Particular solutions in a notched heptagon

The vertices are A(0, 0), B(7, 0), C(6, 1), D(3, 1), E(3, 2), F(1, 2) and G(0, 1), anticlockwise. Enclose the lowest eigenvalues of the continuum −∇² with hard walls.

Bounds are rounded outwards (lower ones down, upper ones up), and the relative error ε is rounded up.

In polar coordinates about a corner, with θ = 0 on the next side and continuous across the polygon, write [ν] = J_ν(1.92r) sin νθ. If ν is a multiple of 180°/angle, this vanishes on both adjacent sides. The sum u of the terms below solves −∇²u = 1.92²u exactly, and is fitted to be small on the walls. Every fit starts from an accurate finite-element estimate of the level.

corner | angle | terms | r, θ at (1.6, 1) | value there
A | 90° | −0.48[2] + 1.12[4] | 1.887, 32.0° | 0.00662
B | 45° | 0.5[4] | 5.492, 34.5° | −0.03974
C | 135° | 0.21[4/3] − 0.77[8/3] + 0.56[4] | 4.400, 0.0° | 0
D | 270° | 0.74[2/3] + 0.26[4/3] + 0.46[2] + 0.04[8/3] − 0.81[10/3] − 0.27[4] | 1.400, 90.0° | 0.43232
E | 90° | 0.34[2] | 1.720, 35.5° | 0.15367
F | 135° | 1.3[4/3] + 0.77[8/3] | 1.166, 76.0° | 0.62061
G | 135° | 0.18[4/3] + 0.71[8/3] | 1.600, 90.0° | −0.17303

side | u at its midpoint, corner by corner | proved bound on its size along the side
AB | 0.034 + 0.289 − 0.060 − 0.280 + 0.028 = 0.011 | 0.050
BC | 0.090 + 0.009 + 0.065 − 0.153 − 0.040 = −0.029 | 0.035
CD | −0.241 + 0.199 − 0.145 + 0.063 + 0.142 = 0.018 | 0.036
DE | 0.425 − 0.075 − 0.100 − 0.158 − 0.073 = 0.019 | 0.027
EF | 0.046 − 0.080 − 0.101 + 0.374 − 0.228 = 0.011 | 0.027
FG | −0.287 + 0.090 + 0.064 + 0.149 + 0.011 = 0.027 | 0.043
GA | 0.024 − 0.018 − 0.138 − 0.083 + 0.273 = 0.058 | 0.062

On the disc of radius 1 about (1.6, 1), the angular mean of u is 1.000 J₀(1.92r), whose square integrates to 1.000²π×1²(J₀² + J₁²), with J₀ = 0.270 and J₁ = 0.581 at the rim. So ‖u‖ ≥ 1.13. Then ε = (wall maximum)√area/‖u‖ ≤ 0.062√9/1.13 ≤ 0.17, and Moler–Payne puts a level between 1.92²/(1 ± ε), in [3.15, 4.45]. It is λ₁, since finite elements prove λ₂ ≥ 7.07. Longer sums, with the wavenumber refitted, give:

terms | relative error ε | lower | upper | time
24 | 0.038 | 3.59 | 3.88 | 0.4 s
32 | 0.011 | 3.693 | 3.776 | 0.5 s
40 | 0.0030 | 3.723 | 3.746 | 0.5 s
48 | 0.0015 | 3.728 | 3.740 | 0.6 s

With one corner left out and all 40 terms placed at the others, ε is 0.59 without D (ν = 2/3), 0.033 without F (ν = 4/3), 0.018 without G (ν = 4/3), 0.0041 without A (ν = 2), 0.0041 without E (ν = 2), 0.0033 without B (ν = 4) and 0.0027 without C (ν = 4/3).

Higher levels are enclosed in the same way, and numbered by finite-element bounds on their neighbours.

level | the one before ≤ | the next ≥ | ε, 48 terms | enclosure
2 | 3.74 | 10.0 | 0.0041 | 7.163 to 7.223
3 | 7.20 | 10.7 | 0.012 | 10.07 to 10.33
4 | 10.2 | 12.0 | 0.023 | 10.72 to 11.24